Critical couplings of two, three and many bosons with the attraction (1/r)e^(−r) + e^(−2r)

In the 3D continuum (ħ = 1), N bosons have H = Σ pᵢ²/2 − gΣ v(rᵢⱼ), with v = (1/r)e^(−r) + e^(−2r). Let g(N) be the infimum of the g at which H takes negative values. Bound g(3), and compare with g(2).

Final and intermediate bounds are rounded outwards (lower ones down, upper ones up), with the terms of ⟨v⟩ rounded down and the closing ranges of g inwards. Gaps come from the printed bounds.

1. Reduction to a pair. Since Σ pᵢ² ≥ Σ (pᵢ − pⱼ)²/N, H is at least 2/N of a sum of two-body Hamiltonians with coupling Ng/2. So g(N) ≥ 2g(2)/N. As v ≥ 0, by Birman and Schwinger 1/g(2) is the largest eigenvalue of the s-wave kernel K = √v(r)·min(r, r′)·√v(r′) on r > 0. No eigenvalue is negative, so the largest lies between tr K²/tr K and √(tr K²) ≤ tr K.

2. The trace. tr K = ∫rv dr = 1 + 1/4 = 5/4, so g(2) ≥ 0.8 and g(3) ≥ 2·0.8/3 = 8/15 ≥ 0.533.

3. The trace of the square. tr K² = 2∫vI dr, where I = ∫₀ʳ s²v ds = 5/4 − (1 + r)e^(−r) − (1/4 + r/2 + r²/2)e^(−2r). The 1/r terms give ∫Σ c·e^(−ar)dr/r = −Σ c ln a, as Σc = 0. Collecting equal exponents, tr K² = 2(1/8 − 2/3 − 7/64 + ln(2) + (1/4)·ln(3)) ≈ 0.63352. So 1.256 ≤ 1/√(tr K²) ≤ g(2) ≤ tr K/tr K² ≤ 1.974, and g(3) ≥ 2·1.256/3 = 314/375 ≥ 0.837.

4. Three bosons. In exp(−(3/8)(r₁₂ + r₁₃ + r₂₃)), integrating out the third particle gives r₁₂ the density (27r²/56 + 81r³/224 + 81r⁴/896)e^(−3r/2), so ⟨v⟩ ≥ 0.07714 + 0.04628 + 0.01388 + 0.02249 + 0.01445 + 0.00413 = 0.17837. By parts, the kinetic energy for each pair is (3/8)⟨1/r⟩ = 45/224, and ⟨H⟩ < 0 once g⟨v⟩ exceeds it. So g(3) ≤ (45/224)/0.17837 ≤ 1.127.

5. Many bosons. With all in e^(−r), r₁₂ has the density (r²/2 + r³ + 2r⁴/3)e^(−2r), so ⟨v⟩ ≥ 0.05555 + 0.07407 + 0.04938 + 0.01562 + 0.02343 + 0.01562 = 0.23367. The relative kinetic energy is (1/2)(N − 1), against gN(N − 1)⟨v⟩/2. So N·g(N) ≤ 1/0.23367 ≤ 4.280, while step 1 gives N·g(N) ≥ 2.512.

Result: 0.837 ≤ g(3) ≤ 1.127. Relative to the lower bound on g(2), 1.256, the gaps are 47.3% (trace) and 23.1% (trace of the square). For 1.127 < g < 1.256, three bind and two don't. For 0.714 < g < 0.837, six have negative energy and three don't. Numerically g(2) ≈ 1.305 (uncertified).

Second case. N bosons have H = Σ pᵢ²/2 − gΣ v(rᵢⱼ), with v = (1/r)e^(−r) + 4e^(−2r).

1. Reduction to a pair. As in the last case.

2. The trace. tr K = ∫rv dr = 1 + 1 = 2, so g(2) ≥ 0.5 and g(3) ≥ 2·0.5/3 = 1/3 ≥ 0.333.

3. The trace of the square. tr K² = 2∫vI dr, where I = ∫₀ʳ s²v ds = 2 − (1 + r)e^(−r) − (1 + 2r + 2r²)e^(−2r). Collecting equal exponents, tr K² = 2(7/2 − 8/3 − 7/4 + ln(2) + ln(3)) ≈ 1.7502. So 0.7558 ≤ 1/√(tr K²) ≤ g(2) ≤ tr K/tr K² ≤ 1.143, and g(3) ≥ 2·0.7558/3 = 3779/7500 ≥ 0.503.

4. Three bosons. In exp(−(3/8)(r₁₂ + r₁₃ + r₂₃)), integrating out the third particle gives r₁₂ the density (27r²/56 + 81r³/224 + 81r⁴/896)e^(−3r/2), so ⟨v⟩ ≥ 0.07714 + 0.04628 + 0.01388 + 0.08996 + 0.05783 + 0.01652 = 0.30161. By parts, the kinetic energy for each pair is (3/8)⟨1/r⟩ = 45/224, and ⟨H⟩ < 0 once g⟨v⟩ exceeds it. So g(3) ≤ (45/224)/0.30161 ≤ 0.667.

5. Many bosons. With all in e^(−r), r₁₂ has the density (r²/2 + r³ + 2r⁴/3)e^(−2r), so ⟨v⟩ ≥ 0.05555 + 0.07407 + 0.04938 + 0.0625 + 0.09375 + 0.0625 = 0.39775. The relative kinetic energy is (1/2)(N − 1), against gN(N − 1)⟨v⟩/2. So N·g(N) ≤ 1/0.39775 ≤ 2.515, while step 1 gives N·g(N) ≥ 1.5116.

Result: 0.503 ≤ g(3) ≤ 0.667. Relative to the lower bound on g(2), 0.7558, the gaps are 44.2% (trace) and 21.7% (trace of the square). For 0.667 < g < 0.7558, three bind and two don't. For 0.420 < g < 0.503, six have negative energy and three don't. Numerically g(2) ≈ 0.7794 (uncertified).

Third case. N bosons have H = Σ pᵢ²/2 − gΣ v(rᵢⱼ), with v = (1/r)e^(−r) + 12e^(−2r).

1. Reduction to a pair. As in the last case.

2. The trace. tr K = ∫rv dr = 1 + 3 = 4, so g(2) ≥ 0.25 and g(3) ≥ 2·0.25/3 = 1/6 ≥ 0.1666.

3. The trace of the square. tr K² = 2∫vI dr, where I = ∫₀ʳ s²v ds = 4 − (1 + r)e^(−r) − (3 + 6r + 6r²)e^(−2r). Collecting equal exponents, tr K² = 2(47/2 − 8 − 63/4 + ln(2) + 3·ln(3)) ≈ 7.4780. So 0.3656 ≤ 1/√(tr K²) ≤ g(2) ≤ tr K/tr K² ≤ 0.5350, and g(3) ≥ 2·0.3656/3 = 457/1875 ≥ 0.2437.

4. Three bosons. In exp(−(3/8)(r₁₂ + r₁₃ + r₂₃)), integrating out the third particle gives r₁₂ the density (27r²/56 + 81r³/224 + 81r⁴/896)e^(−3r/2), so ⟨v⟩ ≥ 0.07714 + 0.04628 + 0.01388 + 0.26988 + 0.17349 + 0.04957 = 0.63024. By parts, the kinetic energy for each pair is (3/8)⟨1/r⟩ = 45/224, and ⟨H⟩ < 0 once g⟨v⟩ exceeds it. So g(3) ≤ (45/224)/0.63024 ≤ 0.3188.

5. Many bosons. With all in e^(−r), r₁₂ has the density (r²/2 + r³ + 2r⁴/3)e^(−2r), so ⟨v⟩ ≥ 0.05555 + 0.07407 + 0.04938 + 0.1875 + 0.28125 + 0.1875 = 0.83525. The relative kinetic energy is (1/2)(N − 1), against gN(N − 1)⟨v⟩/2. So N·g(N) ≤ 1/0.83525 ≤ 1.198, while step 1 gives N·g(N) ≥ 0.7312.

Result: 0.2437 ≤ g(3) ≤ 0.3188. Relative to the lower bound on g(2), 0.3656, the gaps are 41.6% (trace) and 20.5% (trace of the square). For 0.3188 < g < 0.3656, three bind and two don't. For 0.2396 < g < 0.2437, five have negative energy and three don't. Numerically g(2) ≈ 0.3753 (uncertified).